From density inequalities to an energy bound: Hg⁴⁵⁺

Hg⁴⁵⁺ (bromine-like mercury) has 35 electrons and a fixed nucleus, with H = Σᵢ(−½∇ᵢ² − 80/rᵢ) + W (continuum, nonrelativistic, atomic units), where W sums 1/rᵢⱼ over 595 pairs. A state with density ρ has kinetic energy T ≥ K∫ρ^(5/3) with K = 2.235 (Lieb–Thirring, with Frank, Hundertmark, Jex and Nam's constant), and ⟨W⟩ ≥ D(ρ) − C∫ρ^(4/3) with C = 1.68 (Lieb–Oxford), where D is the Hartree energy. Use them to bound Hg⁴⁵⁺'s lowest energy E.

Bounds are rounded outwards (lower ones down, upper ones up). Gaps and percentages come from the printed numbers.

The Hartree–Fock determinant [Ar] 3d¹⁰ 4s² 4p⁵ ²P° gives E ≤ −17035. It has T = 17036 against K∫ρ^(5/3) = 12590, and a repulsion 259 below its Hartree energy against the allowance C∫ρ^(4/3) = 561 (ρ spherically averaged). So Lieb–Thirring gives away 4446, or 26% of T, and Lieb–Oxford 302.

Without W, Lieb–Thirring gives E ≥ −1.471 × 80² × 35^(1/3) ≥ −30796, where the exact shells give −80²(2/2 + 8/8 + 18/18 + 7/32) ≥ −20600. To keep W, use D(ρ) ≥ ∫Vρ − D(σ), which drops D(ρ − σ) ≥ 0. Here σ is a sum of Gaussians of charges q and radii a, with the potential V = Σq erf(r/a)/r. Then E ≥ 35μ − D(σ) + ∫min[Kρ^(5/3) − Cρ^(4/3) − (80/r − V + μ)ρ], minimized over ρ at each point. With (q, a) = (0.43, 0.0038), (2.5, 0.018), (9.2, 0.055), (22.9, 0.15) and μ = −120, E ≥ −26380. That is still 5780 below the bare shells.

Instead, apply Lieb–Thirring only to a share ε of T, just to tame the concave term, and keep the rest exact. As f(ρ) = εKρ^(5/3) − Cρ^(4/3) ≥ −C²ρ/(4εK), that costs about εT + 35C²/(4εK) = 17036ε + 11.0/ε, which suggests ε ≈ 0.025. The full bound is best at ε = 0.025, which leaves 35 electrons in h = −0.4875∇² − 80/r + V − C²/(0.1K), a shift of about 12.6. Then (q, a) = (1.3, 0.011), (5.5, 0.043), (17.9, 0.13), (10.4, 0.3) gives D(σ) ≤ 3569.64 (the unrounded sum of self-energies near 61.3, 281, 983, 144 and cross terms near 182, 201, 50.8, 811, 213, 642) and, per electron, the lower bounds 1s² −2889.57, 2s² −556.79, 2p⁶ −538.12, 3s² −197.33, 3p⁶ −188.93, 3d¹⁰ −173.74, 4s² −101.77, 4p⁵ −98.11, so E ≥ −14081.17 − 3569.64 ≥ −17651.

A better line under f is a tangent to its convex envelope g, taken at the local value of σ: f(ρ) ≥ g(σ) + g′(σ)(ρ − σ). For ε = 0.034, g = f above ρ = (C/(2εK))³ = 1351, where the determinant has about 9.3 electrons. Now h = −0.483∇² − 80/r + V + g′(σ), with (q, a) = (0.17, 0.0057), (1.2, 0.013), (5.6, 0.045), (17.8, 0.13), (10.3, 0.3). The tables give its terms at a few radii (adding V's parts as rounded), and then its filled levels beside the unscreened ones.

r | σ | V | g′(σ)
0.01 | 73900 | 17 + 87 + 138 + 154 + 39 = 435 | 129
0.02 | 19700 | 8 + 58 + 132 + 153 + 39 = 390 | 31.9
0.05 | 4530 | 3 + 24 + 99 + 147 + 38 = 311 | −2.39
0.1 | 946 | 2 + 12 + 56 + 129 + 37 = 236 | −9.29
0.2 | 180 | 0.8 + 6.0 + 28.0 + 86.4 + 33.7 = 154.9 | −9.29
0.5 | 4.26 | 0.3 + 2.4 + 11.2 + 35.6 + 20.2 = 69.7 | −9.29
1 | 0.00102 | 0.2 + 1.2 + 5.6 + 17.8 + 10.3 = 35.1 | −9.29

subshell | electrons | −80²/(1.932n²) | determinant's orbital energy | level ≥
1s | 2 | −3313 | −2861 | −2827.83
2s | 2 | −828 | −552 | −550.27
2p | 6 | −828 | −534 | −534.09
3s | 2 | −368 | −191 | −194.14
3p | 6 | −368 | −182 | −186.42
3d | 10 | −368 | −167 | −172.13
4s | 2 | −207 | −91.6 | −98.79
4p | 5 | −207 | −87.6 | −95.36

With D(σ) ≤ 3568.06 (the unrounded sum of self-energies near 2.02, 44.2, 278, 972, 141 and cross terms near 16.2, 23.7, 26.2, 6.58, 162, 184, 46.4, 818, 215, 633) and ∫[σg′(σ) − g(σ)] ≤ 131.84, E ≥ −13863.22 − 3568.06 − 131.84 ≥ −17564. Other shares, with σ refitted, give:

ε | constant shift: E ≥ | tangent: E ≥ | gain
0.009 | −18159 | −18158 | 1
0.02 | −17674 | −17638 | 36
0.07 | −18200 | −17677 | 523
0.1 | −18754 | −17814 | 940

Evaluating each step in the determinant splits the gap (uncertified):

step | constant, ε = 0.025 | tangent, ε = 0.034
Lieb–Oxford | 302 | 302
Lieb–Thirring on εT | 111 | 151
replacing f by a line | 196 | 69
D(ρ − σ) | 1 | 1
the rest (orbital relaxation, mesh and rounding) | 6 | 6

The pointwise, constant and tangent bounds miss the determinant by 55%, 3.6% and 3.1% of its energy. In the last, Lieb–Oxford causes 57% of the gap. The bound −17564 closes 85% of the bare shells' gap. Onsager's smearing, which needs no share of T, gives the best bound, E ≥ −17279. The pointwise, constant and tangent bounds took 0.5, 0.8 and 5 seconds, but the constant one started from the σ of Onsager's bound, which took 4.